Bounds on the spin states of two spin-1 ions joined by a ligand at 120°

The cluster has six orbitals and eight electrons, with model parameters in eV:
- ions A and B: orbitals d₁ and d₂ at ε = −4.8; U = 4, J = 0.6
- ligand L: orbitals x and y at ε = −6; U = 4, J = 1.2
Each atom has Σ εᵢnᵢ + U Σ nᵢ↑nᵢ↓, plus Kanamori's (U − 5J/2)nᵢnⱼ − 2J Sᵢ·Sⱼ + J(c†ᵢ↑c†ᵢ↓cⱼ↓cⱼ↑ + h.c.) for each pair of its orbitals. The hopping −t Σσ (c†ᵢσ cⱼσ + h.c.) has t = 0.69 for A(d₁)–L(x); t = −0.69 for B(d₁)–L(x); t = 0.4 for A(d₁)–L(y) and B(d₁)–L(y).

E(S) is this finite model's lowest energy with total spin S, measured from −26.8 eV, the rounded minimum without hopping. Which spin is lowest, and how much of the Hilbert space does a proof need?

Bounds are rounded outwards (lower ones down, upper ones up, after a tiny safety margin that can shift even round values). Differences and percentages come from the printed numbers.

Write n(s) for an atom with n electrons and spin s. The atomic multiplets used below are
- A and B: 1(1/2) at −4.8; 2(1) at −7.4; 2(0) at −6.2; 3(1/2) at −5.4
- L: 2(1) at −11.6; 2(0) at −9.2 and −6.8; 3(1/2) at −12; 4(0) at −12

Sort the states of spin S into classes by the multiplet on each atom, merging classes that differ by a symmetry of the bond pattern. If a state's parts have lengths xₖ, then ⟨H⟩ ≥ Σ fₖxₖ² − 2Σ τₖₗxₖxₗ, where fₖ is class k's atomic energy and τₖₗ, for l < k, is the norm of the hopping between two classes. So this comparison matrix's lowest eigenvalue bounds E(S) from below. H also conserves the parity of the electron count in each of {A(d₁), L(x), L(y), B(d₁)}, A(d₂) and B(d₂), so each parity sector can have its own matrix, and E(S) is at least the least of their bounds. Numerically a lowest state lies in (even, odd, odd) for S = 0, 1 and 2. There the matrix has eight classes for S = 0, eight classes for S = 1 and three classes for S = 2.

class | A L B | f | τ to earlier rows, S = 0 | τ to earlier rows, S = 1 | τ to earlier rows, S = 2 | x² at the bound, S = 0 | true weight
1 | 2(1) 4(0) 2(1) | 0 | – | – | – | 0.758 | 0.799
2 | 2(1) 4(0) 2(0) | 1.2 | no such state | – | no such state | – | –
3 | 3(1/2) 3(1/2) 2(1) | 2 | 1.13 to 1 | 1.13 to 1, 0.798 to 2 | 1.13 to 1 | 0.220 | 0.193
4 | 2(0) 4(0) 2(0) | 2.4 | – | no such state | no such state | 0.0004 | <10⁻⁵
5 | 3(1/2) 3(1/2) 2(0) | 3.2 | 1.13 to 4 | 0.798 to 2 | no such state | 0.003 | 0.0002
6 | 3(1/2) 2(1) 3(1/2) | 4.4 | 0.564 to 3, 0.977 to 5 | 0.977 to 3, 0.798 to 5 | 1.13 to 3 | 0.004 | 0.002
7 | 3(1/2) 4(0) 1(1/2) | 4.6 | 0.977 to 3, 0.564 to 5 | 0.977 to 3, 0.564 to 5 | no such state | 0.009 | 0.002
8 | 3(1/2) 2(0) 3(1/2) | 6.8 | 0.977 to 3, 0.564 to 5 | 0.977 to 3, 0.564 to 5 | no such state | 0.004 | 0.003
9 | 3(1/2) 2(0) 3(1/2) | 9.2 | 0.977 to 3, 0.564 to 5 | 0.977 to 3, 0.564 to 5 | no such state | 0.002 | 0.0006

With their entries unrounded, the matrices' lowest eigenvalues are at least −0.6073, −0.7521 and −0.5539. Next, keep all states below a cut in f. Alone they give an upper bound. Keeping their coupling to the rest, whose own block is replaced by floors from its comparison matrix, gives a lower bound. For S = 0 the cuts keep 1, 13, 54 and 76 of 105 states. The last row is a verified diagonalization, and the others took 0.4 s in all.

method | E(0) | E(1) | E(2)
classes by charge alone | ≥ −1.1252 | ≥ −0.9077 | ≥ −0.5714
classes by multiplet | ≥ −0.6445 | ≥ −0.9121 | ≥ −0.5714
classes by multiplet and parity | ≥ −0.6073 | ≥ −0.7521 | ≥ −0.5539
cut at 1 eV | [−0.608, 0.001] | [−0.753, 0.001] | [−0.554, 0.001]
cut at 3 eV | [−0.6073, −0.5073] | [−0.5564, −0.5073] | [−0.5428, −0.5073]
cut at 6 eV | [−0.5538, −0.5245] | [−0.5502, −0.5307] | [−0.5428, −0.5427]
cut at 10 eV | [−0.5538, −0.5537] | [−0.5502, −0.5501] | [−0.5428, −0.5427]
all states | [−0.55375, −0.55374] | [−0.55014, −0.55013] | [−0.54276, −0.54275]

For S = 0 the multiplet bound in the sector shown misses the last row's upper end by 0.05356 eV, or 9.7% of |E(0)|, which measures the gain from hopping. Making the true state's couplings between classes all negative changes nothing, so the slack comes from its parts not attaining the norms and floors. Finer classes needn't help: for S = 1, splitting the charge classes by multiplet lowers the bound. The ground state is a singlet, and the triplet is 3.60 to 3.62 meV higher. Given its upper bound, the rows down to the cut at 6 eV already exclude the other spins shown. Comparing the bounds by multiplet and parity with each other would wrongly favour S = 1. Successive intervals from S = 0 are in the ratio 1 : 2.04, where a Heisenberg coupling gives 1 : 2 and pure double exchange gives equal ones.

With every hopping scaled, the bound by multiplet and parity and a numerical eigenvector give these brackets.

factor | E(0) | E(1) | E(2) | width/|E(0)|
0.25 | [−0.03962, −0.03931] | [−0.0405, −0.0392] | [−0.03934, −0.03925] | 0.79%
0.5 | [−0.1570, −0.1524] | [−0.170, −0.152] | [−0.1528, −0.1515] | 3.0%
1.5 | [−1.307, −1.114] | [−1.705, −1.101] | [−1.107, −1.074] | 17%
2 | [−2.198, −1.777] | [−2.843, −1.750] | [−1.745, −1.685] | 24%